An off-centre donor in a parabolic well

The confinement has ω_z = 0.5. In effective atomic units and without spin, H = ½p² + 0.125(z − 1)² − 1/r. Enclose E, the lowest level with L_z = m = 2, in the 3D continuum.

Bounds, including intermediate ones, are rounded outwards (lower ones down, upper ones up). Gaps and percentages come from the printed numbers.

Expanded, H = H₀ − 1/r with H₀ = ½p² + 0.125z² − 0.25z + 0.125. Its spectrum in the sector starts at E₀ = 0.5·0.5 = 0.25.

Dropping the harmonic terms leaves the Coulomb level n = 3, so E ≥ −1/18. Giving 0.27p² to the attraction puts its level n = 3 at −(1/18)/0.54. Then H₀ − 0.27p² starts at 0.25·√0.46 ≥ 0.16955. Together, E ≥ 0.06666. From above, the trial function r² e^(−λr) with nℓ = 3d has ⟨H⟩ = 0.5λ² − (1/3)λ + 0.125 + 0.25/λ², and λ = 0.94 gives E ≤ 0.53641.

To prove E ≥ ε, show that H − ε has no negative eigenvalue. For a share t of the kinetic energy, write H − ε = [t(p² + λ²)/2 − 1/r] + W. The bracket is diagonal in the Sturmians, which are Coulomb functions with the common exponent λ and ⟨1/r⟩ = 1. Its entries are tλn − 1, with n = radial nodes + ℓ + 1, so only the first few are negative. If W ≥ 0, then W ≥ WP(PWP)⁻¹PW for any projector P (Aronszajn), and with P on a few Sturmians that leaves a finite matrix. For one function φ, with w = ⟨s, Wφ⟩ on each Sturmian s, the determinant changes sign, so that one negative eigenvalue is lifted, if ⟨φ, Wφ⟩ + Σw²/(tλn − 1) < 0. Sturmians left out of a table have w = 0.

Take t = 0.52, λ = 0.6 and ε = 0.079. Then H₀ − 0.26p² starts at 0.25·√0.48 ≥ 0.17320. That is at least ε + tλ²/2 = 0.1726, so W ≥ 0. For the single Sturmian φ with nℓ = 3d,
  Wφ = [0.864/r − 0.134 + 0.125z² − 0.25z]φ.
The table has each operator's element between s and φ at λ = 1. By scaling, w is their sum with the weights −0.134/0.6 ≈ −0.22333, 0.125/0.6³ ≈ 0.57870 and −0.25/0.6² ≈ −0.69444, plus 0.864 for s = φ.
s (nℓ) | overlap | z² | z | w | tλn − 1 | w²/(tλn − 1)
3d | 3 | 6 | 0 | 3.666 | −0.064 | −210.0
4d | −√6/2 | −3√6 | 0 | −3.979 | 0.248 | 63.84
4f | 0 | 0 | 2√6 | −3.402 | 0.248 | 46.67
5d | 0 | 6√21/7 | 0 | 2.273 | 0.56 | 9.226
5f | 0 | 0 | −√3 | 1.203 | 0.56 | 2.584
5g | 0 | 30√7/7 | 0 | 6.562 | 0.56 | 76.89
6d | 0 | −3√14/14 | 0 | −0.4640 | 0.872 | 0.2469
6g | 0 | −3√70/7 | 0 | −2.075 | 0.872 | 4.938
The last column and ⟨φ, Wφ⟩ = 3.666 add up to −1.9 < 0. That lifts the bracket's only negative entry, so E ≥ 0.079.

Now P takes all Sturmians with n ≤ N. The upper bound is Rayleigh–Ritz's in the same shells, with its own λ, and both are checked in interval arithmetic.
N | functions | λ | t | lower | upper | gap/binding | seconds, given λ
3 | 1 | 0.6 | 0.52 | 0.079 | 0.54 | 6.2 | 0.02
4 | 3 | 0.75 | 0.38 | 0.089 | 0.36 | 3.6 | 0.03
5 | 6 | 0.75 | 0.34 | 0.099 | 0.32 | 3.0 | 0.03
7 | 15 | 1 | 0.2 | 0.123 | 0.239 | 1.6 | 0.03
9 | 28 | 0.8 | 0.25 | 0.132 | 0.209 | 1.0 | 0.03
12 | 55 | 1 | 0.16 | 0.146 | 0.187 | 0.55 | 0.03
16 | 105 | 1.5 | 0.071 | 0.159 | 0.1789 | 0.27 | 0.06
22 | 210 | 1.5 | 0.064 | 0.1695 | 0.17597 | 0.087 | 0.2
30 | 406 | 2 | 0.035 | 0.17427 | 0.17535 | 0.014 | 0.6
38 | 666 | 2 | 0.035 | 0.17513 | 0.17527 | 0.0019 | 2
The binding energy obeys 0.07473 ≤ E₀ − E ≤ 0.07487, and relative gaps use its lower end. The earlier lower bounds fall short of the best upper one by 309% (free atom), 145% (shared kinetic energy) and 129% (one-function projection).

Keeping only the lowest angular momenta, at N = 22 and the same λ, with t searched afresh:
max ℓ | its weight in ψ at N = 38 (uncertified) | lower | upper
2 | 0.5542 | 0.02 | 0.51
3 | 0.0634 | 0.06 | 0.35
4 | 0.1624 | 0.086 | 0.31
5 | 0.0544 | 0.112 | 0.245
6 | 0.0576 | 0.112 | 0.237

The best Ritz function's moments (uncertified), with the first trial's in brackets, are ⟨1/r⟩ ≈ 0.142 (0.313), ⟨x² + y²⟩ ≈ 75.8 (13.6), ⟨z²⟩ ≈ 1.96 (2.26) and ⟨z⟩ ≈ 0.984 (0).

Other levels, bounded the same way:
sector | level | lower | upper | level − E ≥ | ≤
m = 0 | 1 | −0.331356 | −0.331355 | −0.506626 | −0.506485
m = 1 | 1 | 0.081085 | 0.081088 | −0.094185 | −0.094042

Varying the offset, which leaves E₀ the same:
offset | binding at least | at most
0.1 | 0.07682 | 0.07778
0.6 | 0.07602 | 0.07690
1 | 0.07473 | 0.07487
1.3 | 0.0732 | 0.0747